Ground-state phase diagram of the Ising model on the hcp lattice

The infinite hcp lattice consists of the integer points (x, y, z) with x − y ≡ 0 mod 3 for even z and x − y ≡ 1 mod 3 for odd z, with metric R² = x² + xy + y² + 2z². Each site has a spin σ = ±1, and H = Σ J σᵢσⱼ + Σ Y σᵢσⱼσₖσₗ, counting each pair once, with couplings labelled by symmetry class. Y acts on every image of the tetrahedron (0,0,0), (1,1,0), (−1,2,0), (1,0,1) (6 per site).

class | R² | example | pairs per site
1 | 3 | (0,0,0) to (1,1,0), Δz = 0 | 3
1′ | 3 | (0,0,0) to (1,0,1), Δz = ±1 | 3
2 | 6 | (0,0,0) to (0,2,1) | 3

Bound the ground-state energy per site, E₀, for all real J₁, J₁′, J₂ and Y.

With spatial averages C = ⟨σᵢσⱼ⟩ and U = ⟨σᵢσⱼσₖσₗ⟩, the energy per site is E = 3J₁C₁ + 3J₁′C₁′ + 3J₂C₂ + 6YU. An inequality that holds in every state of a small cluster can be averaged over all the cluster's symmetry images. That makes it a linear constraint on these moments in any configuration, periodic or not. Below, a, b, c, … are the values on a cluster's sites, in order, and brackets give the classes of their pairs.

On the tetrahedron a (0,0,0), b (1,1,0), c (−1,2,0), d (1,0,1), add these lines, whose means follow the arrows:
  −ab → −C₁
  −cd → −C₂
  abcd → U
Over 2⁴ states the least sum is −1, so L₁ = 1 − C₁ − C₂ + U ≥ 0.
On the sites of L₁, add:
  −ab → −C₁
  cd → C₂
  −abcd → −U
Over 2⁴ states the least sum is −1, so L₂ = 1 − C₁ + C₂ − U ≥ 0.
On the tetrahedron a (0,0,0), b (1,1,0), c (−1,2,0), d (1,0,1) [ab, ac, bc in class 1; ad, bd in 1′; cd in 2; abcd in U], ⟨(1−a)(1−b)(1+c)(1+d) + (1+a)(1+b)(1−c)(1−d)⟩ = 2 − 2C₁ − 4C₁′ + 2C₂ + 2U, so L₃ = 1 − C₁ − 2C₁′ + C₂ + U ≥ 0.
On the sites of L₃, ⟨(1−a)(1−b)(1+c)(1−d) + (1+a)(1+b)(1−c)(1+d)⟩ = 2 − 2C₁ + 4C₁′ − 2C₂ − 2U, so L₄ = 1 − C₁ + 2C₁′ − C₂ − U ≥ 0.
On the sites of L₃, ⟨(1−a)(1−b)(1−c)(1+d) + (1+a)(1+b)(1+c)(1−d)⟩ = 2 + 6C₁ − 4C₁′ − 2C₂ − 2U, so L₅ = 1 + 3C₁ − 2C₁′ − C₂ − U ≥ 0.
On the sites of L₃, ⟨(1−a)(1−b)(1−c)(1−d) + (1+a)(1+b)(1+c)(1+d)⟩ = 2 + 6C₁ + 4C₁′ + 2C₂ + 2U, so L₆ = 1 + 3C₁ + 2C₁′ + C₂ + U ≥ 0.
On a (0,0,0), b (1,1,0), c (−1,2,0), d (1,0,1), e (0,2,1), add:
  2de → 2C₁
  −(ad + bd + be + ce) → −4C₁′
  −(ae + cd) → −2C₂
  abcd + abce → 2U
Over 2⁵ states the least sum is −2, so L₇ = 1 + C₁ − 2C₁′ − C₂ + U ≥ 0.
On the sites of L₇, add:
  2de → 2C₁
  ad + bd + be + ce → 4C₁′
  ae + cd → 2C₂
  −(abcd + abce) → −2U
Over 2⁵ states the least sum is −2, so L₈ = 1 + C₁ + 2C₁′ + C₂ − U ≥ 0.
On the regular octahedron a (0,0,0), b (1,1,0), c (−1,2,0), d (1,0,1), e (−1,1,1), f (0,2,1), add:
  ab + ac + bc + de + df + ef → 6C₁
  −2(ad + ae + bd + bf + ce + cf) → −12C₁′
  −2(af + be + cd) → −6C₂
  7(abcd + abce + abcf + adef + bdef + cdef) → 42U
Over 2⁶ states the least sum is −18, so L₉ = 3 + C₁ − 2C₁′ − C₂ + 7U ≥ 0.
On the sites of L₉, add:
  ab + ac + bc + de + df + ef → 6C₁
  2(ad + ae + bd + bf + ce + cf) → 12C₁′
  2(af + be + cd) → 6C₂
  −7(abcd + abce + abcf + adef + bdef + cdef) → −42U
Over 2⁶ states the least sum is −18, so L₁₀ = 3 + C₁ + 2C₁′ + C₂ − 7U ≥ 0.

These enclose a polytope with 8 vertices. As E is linear, its least value at a vertex bounds E₀ from below.

vertex | k with Lₖ = 0 | C₁ | C₁′ | C₂ | U | E
I | 1, 2, 3, 4, 5, 7, 10 | 1 | 1 | 1 | 1 | 3J₁ + 3J₁′ + 3J₂ + 6Y
II | 1, 2, 3, 4, 6, 8, 9 | 1 | −1 | −1 | −1 | 3J₁ − 3J₁′ − 3J₂ − 6Y
III | 2, 3, 5, 6, 8, 10 | −1/3 | 1/3 | −1 | 1/3 | J₁′ + 2Y − J₁ − 3J₂
IV | 1, 4, 5, 6, 7, 9 | −1/3 | −1/3 | 1 | −1/3 | 3J₂ − J₁ − J₁′ − 2Y
V | 1, 3, 7, 9 | 1/3 | 1/3 | 1/3 | −1/3 | J₁ + J₁′ + J₂ − 2Y
VI | 2, 4, 8, 10 | 1/3 | −1/3 | −1/3 | 1/3 | J₁ − J₁′ − J₂ + 2Y
VII | 3, 5, 6, 7, 9 | −1/3 | 1/3 | −1/3 | −1/3 | J₁′ − J₁ − J₂ − 2Y
VIII | 4, 5, 6, 8, 10 | −1/3 | −1/3 | 1/3 | 1/3 | J₂ + 2Y − J₁ − J₁′

Periodic structures realize these:
I: σ = +1 everywhere.
II: σ = −1 only where z ≡ 1 mod 2 (2-site cell).
III: σ = −1 only where x + y + z ≡ 0 mod 2 (4-site cell).
IV: σ = −1 only where x + y ≡ 0 mod 2 (4-site cell, B19 order).
V: σ = −1 only where 2x + 3z ≡ 1 mod 6 (6-site cell).
VI: σ = +1 only where 2x + 3z ≡ 0, 2 mod 6 (6-site cell).
VII: σ = −1 only where y ≡ 0, 1 mod 4 (8-site cell).
VIII: σ = −1 only where y + 2z ≡ 0, 1 mod 4 (8-site cell).

As all 8 are realized, the bound is always exact. A realized vertex is a ground state wherever no adjacent vertex (in brackets) is lower, for example:
VI: J₁ + 2J₁′ + 2J₂ + 2Y ≥ 0 (I), J₁ ≥ J₁′ + J₂ + 4Y (II), J₁′ ≥ J₁ + J₂ (III), J₂ ≥ J₁ (VIII).
VII: 2J₁ + J₁′ + 2J₂ + 4Y ≥ 0 (I), 2J₁ ≥ 2J₁′ + J₂ + 2Y (II), 2Y ≥ J₂ (III), 2J₂ ≥ J₁′ (IV), J₁ + J₂ ≥ 0 (V).
VIII: 2J₁ + 2J₁′ + J₂ + 2Y ≥ 0 (I), 2J₁ ≥ J₁′ + 2J₂ + 4Y (II), J₁′ ≥ 2J₂ (III), J₂ ≥ 2Y (IV), J₁ ≥ J₂ (VI).

The last table starts from the box in which each moment has its own range, and admits the Lₖ by cluster size. It counts the region's vertices and those that a structure realizes. The searches whose results were kept took 0.3 s, with candidate clusters and inequalities already listed.

inequalities | vertices | realized | relative volume
none | 16 | 2 | 27.0
up to 4 sites | 6 | 4 | 1.33
up to 5 sites | 8 | 6 | 1.17
up to 6 sites | 8 | 8 | 1.00